Particular solutions in a notched hexagon

The vertices are A(0, 0), B(4, 0), C(2, 1), D(5, 3), E(2, 3) and F(0, 1), anticlockwise. Enclose the lowest eigenvalues of the continuum −∇² with hard walls.

Bounds are rounded outwards (lower ones down, upper ones up), and the relative error ε is rounded up.

In polar coordinates about a corner, with θ = 0 on the next side and continuous across the polygon, write [ν] = J_ν(2.12r) sin νθ. If ν is a multiple of 180°/angle, this vanishes on both adjacent sides. The sum u of the terms below solves −∇²u = 2.12²u exactly, and is fitted to be small on the walls. Every fit starts from an accurate finite-element estimate of the level.

corner | angle | terms | r, θ at (1.2, 1) | value there
A | 90° | 0.02[2] − 0.08[4] | 1.562, 39.8° | 0.004
B | 26.57° | 1.1[6.776] | 2.973, 6.9° | 0.148
C | 299.74° | 1.39[0.601] + 0.71[1.201] − 0.17[1.802] + 0.31[2.402] + 0.44[3.003] − 0.47[3.603] | 0.8000, 146.3° | 0.967
D | 33.69° | 0.53[5.343] | 4.294, 27.8° | 0.005
E | 135° | 0.56[4/3] − 0.45[8/3] − 1.23[4] | 2.154, 23.2° | −0.620
F | 135° | 0.82[4/3] − 0.47[8/3] − 0.96[4] | 1.200, 90.0° | 0.495

side | u at its midpoint, corner by corner | proved bound on its size along the side
AB | −0.095 − 0.020 − 0.094 + 0.181 = −0.028 | 0.033
BC | −0.016 − 0.194 + 0.287 − 0.081 = −0.004 | 0.026
CD | 0.0156 + 0.0154 + 0.0497 − 0.0734 = 0.0073 | 0.020
DE | 0.011 − 0.022 − 0.201 + 0.190 = −0.022 | 0.043
EF | 0.031 − 0.260 + 0.171 + 0.053 = −0.005 | 0.023
FA | 0.278 − 0.099 − 0.059 − 0.099 = 0.021 | 0.023

On the disc of radius 0.8 about (1.2, 1), the angular mean of u is 0.999 J₀(2.12r), whose square integrates to 0.999²π×0.8²(J₀² + J₁²), with J₀ = 0.400 and J₁ = 0.578 at the rim. So ‖u‖ ≥ 0.995. Then ε = (wall maximum)√area/‖u‖ ≤ 0.043√8/0.995 ≤ 0.13, and Moler–Payne puts a level between 2.12²/(1 ± ε), in [3.97, 5.17]. It is λ₁, since finite elements prove λ₂ ≥ 6.13. Longer sums, with the wavenumber refitted, give:

terms | relative error ε | lower | upper | time
24 | 0.023 | 4.38 | 4.59 | 0.3 s
32 | 0.0066 | 4.455 | 4.515 | 0.3 s
40 | 0.0021 | 4.474 | 4.494 | 0.4 s
48 | 0.00086 | 4.4804 | 4.4882 | 0.5 s

With one corner left out and all 40 terms placed at the others, ε is useless without C (ν = 0.601), 0.037 without E (ν = 4/3), 0.027 without F (ν = 4/3), 0.0021 without B (ν = 6.776), 0.0020 without D (ν = 5.343) and 0.0016 without A (ν = 2).

Higher levels are enclosed in the same way, and numbered by finite-element bounds on their neighbours.

level | the one before ≤ | the next ≥ | ε, 48 terms | enclosure
2 | 4.49 | 9.47 | 0.00021 | 6.1950 to 6.1977
3 | 6.20 | 11.9 | 0.0011 | 9.610 to 9.633
4 | 9.63 | 13.1 | 0.0012 | 12.208 to 12.239